Bounds on the lowest ²Σ⁺ and ⁴Σ⁺ levels of He₃H⁴⁺ (line, R = 0.8 bohr)

Three electrons move in the continuum around fixed nuclei: He(1), He(2), He(3) and H lie on a line in that order, with spacing R, where R = 0.8. In atomic units Ĥ = h₁ + h₂ + h₃ + 1/r₁₂ + 1/r₁₃ + 1/r₂₃, with h = −∇²/2 − 2/r_He(1) − 2/r_He(2) − 2/r_He(3) − 1/r_H. Energies omit the nuclear repulsion, 2/0.8 + 2·4/0.8 + 2/1.6 + 4/1.6 + 2/2.4 ≈ 17.083. The point group is C∞v, of whose rotations about the z axis only multiples of 45° are used to sort the states. In each of the sectors ²Σ⁺ (totally symmetric) and ⁴Σ⁺, the levels are E₀ ≤ E₁ ≤ …, with each multiplet counted once. Enclose E₀.

Bounds are rounded outwards (lower ones and ρ down, upper ones up). Percentage gaps come from the printed numbers.

The simplest bound unites the centres. With the hydrogen-like g_A = −∇²/2 − 7/r_A, h = (2/7)g_He(1) + (2/7)g_He(2) + (2/7)g_He(3) + (1/7)g_H, so dropping the repulsion and filling each g's shells gives at least −55.125 for doublets (1s² 2s) and −36.75 for quartets (1s 2s 2p). The states of h below −1.15 are counted by the eigenvalues above 1 of its Birman–Schwinger kernel. Expanding that in 2024 Sturmians, with a bound on the rest, shows that eigenvalue number 31 is at most 0.981, so there are only 30: 10×σ + 6×π + 3×δ + φ. Gaussian orbitals |i⟩ approximate those, and 5×σ + 3×π + δ more allow for correlation. Bounds on their residuals prove h ≥ Σ eᵢ|i⟩⟨i| − 1.15(1 − P), where P projects on all 43. These are the main ones used below, with their radius about the centre of charge, their mean inverse distance from each kind of centre (which shows where they sit) and their e:

orbital | √⟨r²⟩ | ⟨1/r_He(1)⟩ | ⟨1/r_He(2)⟩ | ⟨1/r_He(3)⟩ | ⟨1/r_H⟩ | e
1σ | 0.722 | 1.20 | 2.15 | 1.58 | 0.75 | −7.648
2σ | 1.04 | 1.48 | 1.22 | 1.61 | 0.94 | −5.881
3σ | 1.36 | 1.25 | 1.27 | 1.00 | 1.04 | −4.061
1π | 1.26 | 0.78 | 1.01 | 0.90 | 0.62 | −3.804
4σ | 1.7 | 0.70 | 0.73 | 0.78 | 0.55 | −2.928
5σ | 2.0 | 0.63 | 0.79 | 0.90 | 0.87 | −2.716
1δ | 2.0 | 0.53 | 0.60 | 0.57 | 0.47 | −2.212
6σ | 2.6 | 0.66 | 0.62 | 0.49 | 0.48 | −1.985
1φ | 3.0 | 0.36 | 0.38 | 0.38 | 0.34 | −1.394

Without repulsion a configuration has its bare energy, the sum of its e. Bazley's projection restores part of the repulsion: by Cauchy–Schwarz, 1/r₁₂ is at least the operator that is (Q r₁₂ Q)⁻¹ on a set Q of orbital pairs and 0 elsewhere. One use of it is to split Ĥ into pairs, as half the sum of hᵢ + hⱼ + 2/rᵢⱼ. Each term is then above −11.967 (³Σ⁺) as a triplet and −12.883 (¹Σ⁺) as a singlet. That gives (3/4)(−11.967 − 12.883) ≥ −18.638 for doublets, which have on average 3/2 pairs of each kind, and (3/2)(−11.967) ≥ −17.951 for quartets, whose three pairs are all triplets. With the three projected repulsions kept together, a state with an electron outside P is only known to lie above the other two electrons' bound plus that electron's −1.15. That is a ceiling on the bounds, at −14.019 − 1.15 = −15.169 for doublets and −12.728 − 1.15 = −13.878 for quartets. With all pairs in Q, the sectors with the lowest bounds are:

sector | lowest configuration | bare | configurations | E₀ ≥
²Σ⁺ | (1σ)² 2σ | −7.648 − 7.648 − 5.881 = −21.177 | 2990 | −18.096
²Π | (1σ)² 1π | −7.648 − 7.648 − 3.804 = −19.100 | 4382 | −16.268
²Δ | (1σ)² 1δ | −7.648 − 7.648 − 2.212 = −17.508 | 3284 | −15.226
²Φ | (1σ)² 1φ | −7.648 − 7.648 − 1.394 = −16.690 | 2238 | ceiling
²Σ⁻ | 1σ (1π)² | −7.648 − 3.804 − 3.804 = −15.256 | 1870 | ceiling
⁴Σ⁺ | 1σ 2σ 3σ | −7.648 − 5.881 − 4.061 = −17.590 | 1265 | −15.368
⁴Π | 1σ 2σ 1π | −7.648 − 5.881 − 3.804 = −17.333 | 2070 | −15.070
⁴Δ | 1σ 2σ 1δ | −7.648 − 5.881 − 2.212 = −15.741 | 1523 | −13.957
⁴Σ⁻ | 1σ (1π)² | −7.648 − 3.804 − 3.804 = −15.256 | 1020 | ceiling
⁴Φ | 1σ 2σ 1φ | −7.648 − 5.881 − 1.394 = −14.923 | 1030 | ceiling

The next bare energies in ²Σ⁺ are 1σ (2σ)² at −19.410, (1σ)² 3σ at −19.357 and (1σ)² 4σ at −18.224. The next bare energies in ⁴Σ⁺ are 1σ 2σ 4σ at −16.457, 1σ 2σ 5σ at −16.245 and 1σ 2σ 6σ at −15.514. With Q limited to pairs of the lowest orbitals (30 s in all), the ceiling and the first two levels' bounds are:

orbitals | ²Σ⁺ ceiling | E₀ ≥ | E₁ ≥ | ⁴Σ⁺ ceiling | E₀ ≥ | E₁ ≥
2 | −15.319 | −18.410 | −18.231 | −13.957 | −16.869 | −15.736
3 | −15.279 | −18.329 | −17.058 | −13.921 | −15.700 | −15.553
5 | −15.269 | −18.318 | −17.048 | −13.921 | −15.700 | −15.553
7 | −15.253 | −18.264 | −16.859 | −13.908 | −15.492 | −14.744
13 | −15.248 | −18.252 | −16.851 | −13.906 | −15.488 | −14.742
18 | −15.239 | −18.236 | −16.829 | −13.902 | −15.461 | −14.555
30 | −15.233 | −18.221 | −16.813 | −13.899 | −15.449 | −14.549
36 | −15.218 | −18.183 | −16.772 | −13.894 | −15.423 | −14.521
43 | −15.169 | −18.096 | −16.694 | −13.878 | −15.368 | −14.495

For a normalized ψ of K symmetrized correlated Gaussians, λ = ⟨Ĥ⟩ is an upper bound and r = (Ĥ − λ)ψ is the residual. If λ < ρ ≤ E₁, then (Ĥ − E₀)(Ĥ − ρ) ≥ 0, which gives Temple's E₀ ≥ λ − ‖r‖²/(ρ − λ). Even with half its kinetic energy, h is certified to stay above −10.2. So with T the electrons' kinetic energy and any s > 0, Ĥ + c ≥ (T + s)/2 for c = 30.6 + s/2. Dividing the product by Ĥ + c discounts the residual's short wavelengths, and gives the weighted bound E₀ ≥ λ − μ(ρ + c)/(ρ − λ) for a certified μ ≥ 2⟨r|(T + s)⁻¹|r⟩. Both norms are rounded up far enough to cover the rounding of λ.

²Σ⁺ has ρ = −16.694, s = 5 and c = 33.1:

K | λ | ‖r‖² | μ | Temple's bound | weighted bound | seconds
4 | −17.434 | 22.3 | 0.698 | −47.6 | −32.909 | 0.1
8 | −17.733 | 19.2 | 0.410 | −36.3 | −24.207 | 0.4
16 | −17.879 | 14.0 | 0.197 | −29.7 | −20.607 | 0.8
32 | −17.943 | 9.45 | 0.0811 | −25.51 | −19.009 | 1.9
64 | −17.974 | 6.07 | 0.0281 | −22.72 | −18.335 | 6.7
128 | −17.9844 | 3.23 | 0.00739 | −20.49 | −18.0784 | 30
256 | −17.9870 | 1.68 | 0.00186 | −19.29 | −18.0107 | 110

In the last row ρ − λ = 1.2930, so the weighted bound subtracts 0.00186·16.406/1.2930 ≤ 0.0237.

⁴Σ⁺ has ρ = −14.495, s = 5 and c = 33.1:

K | λ | ‖r‖² | μ | Temple's bound | weighted bound | seconds
4 | −14.844 | 19.7 | 0.621 | −71.3 | −47.950 | 0.1
8 | −15.091 | 17.5 | 0.360 | −44.5 | −26.329 | 0.2
16 | −15.239 | 13.0 | 0.161 | −32.8 | −19.266 | 0.7
32 | −15.300 | 8.24 | 0.0624 | −25.6 | −16.743 | 1.8
64 | −15.324 | 5.38 | 0.0218 | −21.82 | −15.814 | 6.8
128 | −15.332 | 2.94 | 0.00570 | −18.85 | −15.459 | 27
256 | −15.3345 | 1.44 | 0.00131 | −17.05 | −15.3636 | 110

In the last row ρ − λ = 0.8395, so the weighted bound subtracts 0.00131·18.605/0.8395 ≤ 0.0291.

Here are the lower bounds together. In brackets is each one's gap to the best upper bound, relative to the ionization energy (the ion's ground energy, from a separate trial function, less this level's upper bound: −13.957 + 17.987 = 4.030 for ²Σ⁺) and the mean electron repulsion (2.146 for ⁴Σ⁺).

method | ²Σ⁺ | ⁴Σ⁺
united centres | −55.125 (922%) | −36.75 (998%)
bare | −21.177 (79%) | −17.590 (105%)
pairs | −18.638 (16%) | −17.951 (122%)
Bazley, 43 orbitals | −18.096 (2.7%) | −15.368 (1.6%)
Temple | −19.29 (32%) | −17.05 (80%)
weighted | −18.0107 (0.59%) | −15.3636 (1.4%)
E₀ ∈ | [−18.0107, −17.9870] | [−15.3636, −15.3345]

⁴Σ⁺ − ²Σ⁺ is in [2.6234, 2.6762], and the first row whose bound on ⁴Σ⁺ proves that order is "bare". Adding at least 17.083 for the centres puts ²Σ⁺ above −0.928, at least 5.072 above separated ground-state He⁺ + He⁺ + He⁺ + H⁺ (−2 − 2 − 2 = −6). Adding at least 17.083 for the centres puts ⁴Σ⁺ above 1.719, at least 7.719 above separated ground-state He⁺ + He⁺ + He⁺ + H⁺. The lowest doublet is ²Σ⁺, as the same methods give ²Π ≥ −16.268, ²Δ ≥ −15.226 and at least −15.169 in every other sector. The lowest quartet is ⁴Σ⁺, as the same methods give ⁴Π ≥ −15.070, ⁴Δ ≥ −13.957 and at least −13.878 in every other sector. The last trial functions have these means, which are not bounds (Σ runs over the electrons or their pairs, and equivalent centres are averaged):

state | kinetic energy | r₁₂ | Σ1/rᵢⱼ | Σ1/r_He(1) | Σ1/r_He(2) | Σ1/r_He(3) | Σ1/r_H
²Σ⁺ | 8.248 | 1.30 | 2.966 | 3.862 | 4.982 | 4.506 | 2.502
⁴Σ⁺ | 9.314 | 1.70 | 2.146 | 3.734 | 4.326 | 3.958 | 2.758